Young-diagram inequalities for the SU(4) double comb

For each n ∈ ℤ, the sites aₙ, bₙ and cₙ have four states (colours), P swaps two sites, and

H = Σₙ [4 P(bₙ, bₙ₊₁) + 3 [P(aₙ, bₙ) + P(bₙ, cₙ)]].

Bound the ground-state energy per cell, e, in exact rationals.

Bounds and percentage ranges are rounded outwards (lower ends down, upper ends up), but values after ≈ are rounded to the nearest. The gap and percentages come from the printed bounds.

Averaged over n, let x = ⟨P(bₙ, bₙ₊₁)⟩ and y = ⟨P(aₙ, bₙ) + P(bₙ, cₙ)⟩/2, so that e = 4x + 6y. A block here is two groups of sites, with one coupling inside each and one between them. The sum P(A) of all swaps in a group equals Σ(column − row) over the boxes of its Young diagram, which has at most four rows and is written by row lengths. The swaps across are P(A; B) = P(A ∪ B) − P(A) − P(B), and α⊗β → γ gives the diagrams of A, B and A ∪ B. A block's lowest level, averaged over its images under the lattice's symmetries, is a linear inequality on the means, and a linear program combines these.

Single bonds give x ≥ −1 and y ≥ −1, so e ≥ −4 − 6 = −10. Such blocks of three or four gain nothing in x and y alone.

Blocks of five sites:
- P(b₁, a₂, c₂, b₃; b₂) is least for [211]⊗[1] → [2111], at −5 + 2 = −3, so x + y ≥ −3/2 (the last optimum had −2).
Then e = 4(x + y) + 2y ≥ −6 − 2 = −8. An optimal point is x = −1/2, y = −1. Such blocks of six gain nothing in x and y alone.

Bring in the uncoupled p = ⟨P(aₙ, cₙ)⟩ and q = ⟨P(aₙ, bₙ₊₁) + P(bₙ, aₙ₊₁) + P(bₙ, cₙ₊₁) + P(cₙ, bₙ₊₁)⟩/4, which must cancel in the end:
- 3P(a₁, c₁, b₂; b₁) − P(a₁, c₁, b₂) is least for [111]⊗[1] → [1111], at 3(−6 + 3) − (−3) = −6, tied with [21]⊗[1] → [211] and [3]⊗[1] → [31], so 3x + 6y − p − 2q ≥ −6.
- P(b₁, c₁, a₂, c₂, b₃; b₂) is least for [221]⊗[1] → [2211], at −5 + 2 = −3, tied with [311]⊗[1] → [3111], so 2x + 2y + q ≥ −3.
- P(a₁, c₁, a₂, c₂; b₁, b₂) is least for [211]⊗[2] → [2211], at −5 + 2 − 1 = −4, tied with [22]⊗[11] → [2211], [22]⊗[2] → [222] and [31]⊗[11] → [3111], so y + q ≥ −1.
- P(a₁, c₁) is ±1, so p ≥ −1.
Then e = (8/13)(3x + 6y − p − 2q) + (14/13)(2x + 2y + q) + (2/13)(y + q) + (8/13)p ≥ −48/13 − 42/13 − 2/13 − 8/13 = −100/13 ≈ −7.6923. An optimal point is x = −7/13, y = −12/13, p = −1, q = −1/13.

All two-group blocks of up to six among seven consecutive sites (ordered a₁, b₁, c₁, a₂, …), with 10 unknowns, stay at −100/13. The uncoupled p and q were picked with hindsight, by trying subsets of the means in this program's certificate.

From above, take products of antisymmetrized blocks. A swap is −1 inside one, and between blocks its mean is the chance of equal colours. Periods of 1, 2, 3 and 4 cells were searched.
- Single sites, repeated every two cells: give colour 1 to a₁, c₁, a₂, c₂, colour 2 to b₁ and colour 3 to b₂. Then x = 0 and y = 0, so e ≤ 0.
- Pairs, repeated every two cells: antisymmetrize b₁c₁ in colours {1, 2} and b₂c₂ in colours {3, 4}; give colour 1 to a₂ and colour 3 to a₁. Then x = 0 and y = (2×0 − 2×1)/4 = −1/2, so e ≤ −3.
- Up to four sites, repeated every two cells: antisymmetrize a₁b₁c₁ in colours {1, 2, 3} and a₂b₂c₂ in colours {1, 2, 4}. Then x = 2/9 and y = −1, so e ≤ −46/9 ≈ −5.1111.

Numerically, weighted clusters of 8 sites certify e ≥ −7.098 (0.8 s for the best cluster tried), and a matrix-product state of bond dimension 32 certifies e ≤ −6.380 (6 s). The gap between the rational bounds −100/13 and −46/9 is 2.58, about 29% of the best upper bound's depth below the infinite-temperature energy of 2.5. By the numerical bounds, the rational lower bound's own error is 23 to 51% of that gap.

The matrix-product state has x = −0.305, y = −0.860, p = −0.999 and q = 0.141 (uncertified).

With coupling J on the y bonds, e = 4x + 2Jy. Leaving out the uncoupled pairs, the inequalities above give:

J | optimal x, y | e ≥
0 to 2 | −1, −1/2 | −4 − J
2 to 16 | −1/2, −1 | −2 − 2J